Building Bazley's bound for ¹Σ⁺, ³Σ⁺ and ³Π in two electrons on three charges 3/2 (line with spacings R and 5R/4, R = 1 bohr)

Two electrons move in the continuum around fixed point charges: X(1), X(2) and X(3) lie on a line in that order, with spacings R and 5R/4, where R = 1. In atomic units Ĥ = h₁ + h₂ + 1/r₁₂, with h = −∇²/2 − (3/2)/r_X(1) − (3/2)/r_X(2) − (3/2)/r_X(3). Energies omit the Coulomb energy among the centres, (9/4)/1 + (9/4)/1.25 + (9/4)/2.25 = 5.05. The point group is C∞v, of whose rotations about the z axis only multiples of 45° are used to sort the states. In each of the sectors ¹Σ⁺ (totally symmetric), ³Σ⁺ and ³Π (transforming like x), the levels are E₀ ≤ E₁ ≤ …, with each multiplet counted once. Which configurations carry the lower bound on E₀?

Bounds are rounded outwards (lower ones down, upper ones up). Gaps and percentages come from the printed numbers.

The states of h below −0.49 are counted by the eigenvalues above 1 of its Birman–Schwinger kernel. Expanding that in 1518 Sturmians, with a bound on the rest, shows that eigenvalue number 31 is at most 0.953, so there are only 30: 10×σ + 6×π + 3×δ + φ. Gaussian orbitals |i⟩ approximate those, and 5×σ + 3×π + δ more, marked °, allow for correlation. Bounds on their residuals prove h ≥ Σ eᵢ|i⟩⟨i| − 0.49(1 − P), where P projects on all 43. These are the main ones used below, with their radius about the centre of charge, their mean inverse distance from each kind of centre (which shows where they sit) and their e:

orbital | √⟨r²⟩ | ⟨1/r_X(1)⟩ | ⟨1/r_X(2)⟩ | ⟨1/r_X(3)⟩ | e
1σ | 0.966 | 1.17 | 1.64 | 0.82 | −3.814
2σ | 1.40 | 1.02 | 0.85 | 1.29 | −2.778
3σ | 1.83 | 0.87 | 1.02 | 0.80 | −1.782
1π | 1.75 | 0.62 | 0.74 | 0.58 | −1.775
4σ | 2.4 | 0.57 | 0.53 | 0.54 | −1.341
2π | 2.5 | 0.49 | 0.48 | 0.50 | −1.138
5σ | 3.2 | 0.43 | 0.41 | 0.47 | −1.109
3π | 3.8 | 0.34 | 0.38 | 0.33 | −0.893
6σ | 4.0 | 0.37 | 0.43 | 0.34 | −0.854
9σ | 5.7 | 0.25 | 0.24 | 0.26 | −0.616
6π | 6.5 | 0.21 | 0.23 | 0.21 | −0.534
12σ° | 2.5 | 0.85 | 0.96 | 0.83 | −0.163
9π° | 3.1 | 0.63 | 0.98 | 0.55 | −0.066
14σ° | 3.3 | 0.70 | 1.44 | 0.62 | −0.023

Without repulsion a configuration has its bare energy, the sum of its e. A state with an electron outside P is only known to lie above −3.814 − 0.49 = −4.304, a ceiling on every bound from these orbitals. Bazley's projection restores part of the repulsion: by Cauchy–Schwarz, 1/r₁₂ is at least the operator that is (Q r₁₂ Q)⁻¹ on a set Q of configurations and 0 elsewhere, so that replacement lowers every level. A bound is set either by an eigenvalue of the matrix inside Q or by something left outside. Q starts from the lowest configuration. Each later step adds the lowest one outside if that holds the bound down, and otherwise the one that gains most at that step. The first few give a certificate: with their bare energies D on a diagonal and a rounded matrix M ≥ Q r₁₂ Q, completing squares in D + M⁻¹ − x leaves as many negative ones as there are eigenvalues below x. That is done with the exact M⁻¹ and shown rounded, without terms under 0.0005, and rounding M and x can leave it a little below the table's row for the same configurations. The conclusions use each table's last row, and not these short certificates.

¹Σ⁺ has 15·16/2 (σ⊗σ) + 9·10/2 (π⊗π) + 4·5/2 (δ⊗δ) + 1·2/2 (φ⊗φ) = 176 configurations. From above, 256 correlated Gaussians give −6.6417, which leaves 0.9863 to recover from bare (1σ)².

added to Q | its bare energy | bound set by | E₀ ≥ | recovered
(1σ)² | −3.814 − 3.814 = −7.628 | Q's matrix | −6.805 | 83.4%
1σ 3σ | −3.814 − 1.782 = −5.596 | Q's matrix | −6.775 | 86.5%
(2σ)² | −2.778 − 2.778 = −5.556 | Q's matrix | −6.761 | 87.9%
(1π)² | −1.775 − 1.775 = −3.550 | Q's matrix | −6.754 | 88.6%
(3σ)² | −1.782 − 1.782 = −3.564 | Q's matrix | −6.750 | 89.0%
1σ 14σ° | −3.814 − 0.023 = −3.837 | Q's matrix | −6.745 | 89.5%
1σ 6σ | −3.814 − 0.854 = −4.668 | Q's matrix | −6.740 | 90.0%
all 176 |  | Q's matrix | −6.683 | 95.8%

For the first three, with x = −6.762:

rows of M | rows of M⁻¹, to four decimals | diagonal of D + M⁻¹ − x
1.216  −0.334  0.279 | 0.8849  0.1385  −0.1067 | 0.0189
−0.334  1.790  −0.447 | 0.1385  0.6188  0.1372 | 1.7848
0.279  −0.447  1.734 | −0.1067  0.1372  0.6292 | 1.8352

The quadratic form is about 1.835(v₃ − 0.058v₁ + 0.075v₂)² + 1.775(v₂ + 0.083v₁)² + 0.0006v₁². Outside Q nothing is below 1σ 2σ at −6.592, so E₀ ≥ −6.762, against the table's −6.761.

³Σ⁺ has 15·14/2 (σ⊗σ) + 9·8/2 (π⊗π) + 4·3/2 (δ⊗δ) = 147 configurations. From above, 256 correlated Gaussians give −5.9945, which leaves 0.5975 to recover from bare 1σ 2σ.

added to Q | its bare energy | bound set by | E₀ ≥ | recovered
1σ 2σ | −3.814 − 2.778 = −6.592 | Q's matrix | −6.057 | 89.5%
2σ 3σ | −2.778 − 1.782 = −4.560 | Q's matrix | −6.033 | 93.6%
1σ 5σ | −3.814 − 1.109 = −4.923 | Q's matrix | −6.029 | 94.2%
1σ 12σ° | −3.814 − 0.163 = −3.977 | Q's matrix | −6.027 | 94.6%
1σ 9σ | −3.814 − 0.616 = −4.430 | Q's matrix | −6.024 | 95.1%
2σ 6σ | −2.778 − 0.854 = −3.632 | Q's matrix | −6.023 | 95.2%
3σ 12σ° | −1.782 − 0.163 = −1.945 | Q's matrix | −6.021 | 95.6%
all 147 |  | Q's matrix | −6.004 | 98.4%

For the first three, with x = −6.03:

rows of M | rows of M⁻¹, to four decimals | diagonal of D + M⁻¹ − x
1.867  −0.496  −0.259 | 0.5708  0.1116  0.0400 | 0.0088
−0.496  2.464  0.202 | 0.1116  0.4298  −0.0185 | 1.8998
−0.259  0.202  3.136 | 0.0400  −0.0185  0.3234 | 1.4304

The quadratic form is about 1.900(v₂ + 0.059v₁ − 0.010v₃)² + 1.430(v₃ + 0.029v₁)² + 0.0011v₁². Outside Q nothing is below 1σ 3σ at −5.596, so E₀ ≥ −6.03, against the table's −6.029.

³Π has 15·9 (σ⊗π) + 9·4 (π⊗δ) + 4·1 (δ⊗φ) = 175 configurations. From above, 256 correlated Gaussians give −5.0220, which leaves 0.5670 to recover from bare 1σ 1π.

added to Q | its bare energy | bound set by | E₀ ≥ | recovered
1σ 1π | −3.814 − 1.775 = −5.589 | Q's matrix | −5.078 | 90.1%
1σ 3π | −3.814 − 0.893 = −4.707 | Q's matrix | −5.069 | 91.7%
3σ 1π | −1.782 − 1.775 = −3.557 | Q's matrix | −5.065 | 92.4%
1σ 9π° | −3.814 − 0.066 = −3.880 | Q's matrix | −5.061 | 93.1%
1σ 6π | −3.814 − 0.534 = −4.348 | Q's matrix | −5.057 | 93.8%
2σ 2π | −2.778 − 1.138 = −3.916 | Q's matrix | −5.054 | 94.4%
1π 4σ | −1.775 − 1.341 = −3.116 | Q's matrix | −5.051 | 94.9%
all 175 |  | Q's matrix | −5.031 | 98.4%

For the first three, with x = −5.066:

rows of M | rows of M⁻¹, to four decimals | diagonal of D + M⁻¹ − x
1.955  −0.447  −0.223 | 0.5321  0.0652  0.0496 | 0.0091
−0.447  3.636  0.016 | 0.0652  0.2830  0.0042 | 0.6420
−0.223  0.016  2.371 | 0.0496  0.0042  0.4264 | 1.9354

The quadratic form is about 1.935(v₃ + 0.026v₁ + 0.002v₂)² + 0.642(v₂ + 0.101v₁)² + 0.0012v₁². Outside Q nothing is below 1σ 2π at −4.952, so E₀ ≥ −5.066, against the table's −5.065.

Taking out of the full Q every configuration with an orbital of one symmetry lowers the bounds by:

orbitals | ¹Σ⁺ | ³Σ⁺ | ³Π
σ | 0.945 (to bare (1σ)²) | 0.588 (to bare 1σ 2σ) | 0.558 (to bare 1σ 1π)
π | 0.024 | 0.005 | 0.558 (to bare 1σ 1π)
δ | 0.001 | under 0.001 | 0.006
φ | under 0.001 | unused | under 0.001

The full bounds took 26 s. In the vector that attains each (uncertified), the slack comes from the projected repulsion and from replacing h by e. Those two parts reach from the unrounded bound up to that vector's own true energy, and so need not add up to the gap to the Gaussians' upper bound. That gap is also given relative to the ionization energy (the ion's ground energy, from a separate trial function, less this level's upper bound: −3.812 + 6.641 = 2.829 for ¹Σ⁺, −3.812 + 5.994 = 2.182 for ³Σ⁺, −3.812 + 5.022 = 1.210 for ³Π).

sector | leading weights | true − projected repulsion | ⟨h₁ + h₂⟩ − bare | gap
¹Σ⁺ | (1σ)² 0.966, 1σ 3σ 0.013, (2σ)² 0.0086 | 0.9151 − 0.8732 = 0.0419 | 0.0056 | 0.0413 (1.5%)
³Σ⁺ | 1σ 2σ 0.990, 2σ 3σ 0.0054, 1σ 5σ 0.0018 | 0.5725 − 0.5680 = 0.0045 | 0.0056 | 0.0095 (0.44%)
³Π | 1σ 1π 0.972, 1σ 3π 0.019 | 0.5324 − 0.5272 = 0.0052 | 0.0046 | 0.0090 (0.74%)